Three strictly correlated electrons in a dot of 10 squares

In the continuous plane, the density ρ is constant on unit squares, listed with their lowest corners: A (3,0) 0.15, B (1,1) 0.5, C (2,1) 0.4, D (3,1) 0.15, E (0,2) 0.2, F (1,2) 0.55, G (2,2) 0.25, H (3,2) 0.25, J (2,3) 0.15, K (3,3) 0.4. Pairs at distance d repel with w = 1/d. V is the least mean repulsion of any plan, a joint distribution of the 3 positions with density ρ.

Bounds on V are rounded outwards (lower ones down, upper ones up). Gaps come from the printed numbers.

With ∫rρ = (7, 6.7) and ∫r²ρ = 36.50, the mean d² of a pair is at most (36.50 − 93.89/3) ≈ 5.20, which would need a fixed centre of mass. As w is falling and convex in d², V ≥ 1.315.

A plan on cell centres becomes a continuous one, with the same distances, when all particles slide together across their cells. This one gives V ≤ 1.619:
probability | cells | d² | repulsion, rounded
0.05 | ABG | 5, 5, 2 | 0.447 + 0.447 + 0.707 = 1.601
0.1 | AEG | 13, 5, 4 | 0.277 + 0.447 + 0.500 = 1.224
0.15 | BDJ | 4, 5, 5 | 0.500 + 0.447 + 0.447 = 1.394
0.05 | BEG | 2, 2, 4 | 0.707 + 0.707 + 0.500 = 1.914
0.05 | BEH | 2, 5, 9 | 0.707 + 0.447 + 0.333 = 1.487
0.15 | BFH | 1, 5, 4 | 1.000 + 0.447 + 0.500 = 1.947
0.05 | BGK | 2, 8, 2 | 0.707 + 0.354 + 0.707 = 1.768
0.05 | CFH | 2, 2, 4 | 0.707 + 0.707 + 0.500 = 1.914
0.35 | CFK | 2, 5, 5 | 0.707 + 0.447 + 0.447 = 1.601

For a lower bound, take any plan and round each coordinate up or down at random, independently and without bias, to a mesh of spacing h. That adds a variance of h²/6 on average, so if w″ ≤ κ the repulsion rises by at most κh²/6 for each pair and axis, or κh² in all. Lowering 1/d to (3c² − d²)/(2c³) for d < c makes κ = 2/c³. Whatever the plan, each cell's weight goes equally to its corners, giving node occupations m. So for any potential u on the nodes, the rounded plan costs at least the mesh bound, Σmu + min(repulsion − Σu), minimized over all their configurations. For h = 1 and c = 2.3, with an optimal u rounded:
y = 0, x = 3, 4: m = 0.0375, 0.0375; u = 0.12, 0
y = 1, x = 1, 2, 3, 4: m = 0.125, 0.225, 0.175, 0.075; u = 0.296, 0.436, 0.367, 0.169
y = 2, x = 0, 1, 2, 3, 4: m = 0.05, 0.3125, 0.425, 0.2625, 0.1; u = 0.15, 0.435, 0.606, 0.531, 0.279
y = 3, x = 0, 1, 2, 3, 4: m = 0.05, 0.1875, 0.2375, 0.2625, 0.1625; u = 0.116, 0.366, 0.53, 0.473, 0.226
y = 4, x = 2, 3, 4: m = 0.0375, 0.1375, 0.1; u = 0.277, 0.226, 0.04
Rounded down, Σmu is 1.1914 and the minimum is 0.1046, with particles at (1, 1), (4, 2) and (2, 3).

Finer meshes, with upper bounds from sliding plans across cells of side h (the best of which stands for V in gap/V), give
h | nodes | c | mesh bound | κh², rounded up | V ≥ | V ≤ | gap/V | time
1 | 19 | 2.3 | 1.296 | 0.165 | 1.131 | 1.619 | 33% | 0.02 s
1/2 | 57 | 1.9 | 1.407 | 0.073 | 1.334 | 1.507 | 12% | 0.06 s
1/3 | 115 | 1.8 | 1.431 | 0.039 | 1.392 | 1.489 | 6.6% | 0.2 s
1/4 | 193 | 1.7 | 1.447 | 0.026 | 1.421 | 1.482 | 4.1% | 1 s
1/6 | 409 | 1.7 | 1.450 | 0.012 | 1.438 | 1.478 | 2.7% | 10 s

Averages over the finest plan (uncertified):
one electron in | the others' centre | nearest neighbour
A, around (3.5, 0.5) | (2.1, 2.5) | 2.3
B, around (1.5, 1.5) | (2.7, 2.4) | 1.6
C, around (2.5, 1.5) | (2.3, 2.9) | 1.7
D, around (3.5, 1.5) | (1.8, 2.3) | 1.9
E, around (0.5, 2.5) | (2.8, 2.3) | 1.8
F, around (1.5, 2.5) | (2.8, 2.1) | 1.6
G, around (2.5, 2.5) | (2.2, 1.8) | 1.6
H, around (3.5, 2.5) | (1.5, 2.1) | 1.9
J, around (2.5, 3.5) | (2.4, 1.6) | 1.9
K, around (3.5, 3.5) | (1.9, 1.9) | 2.1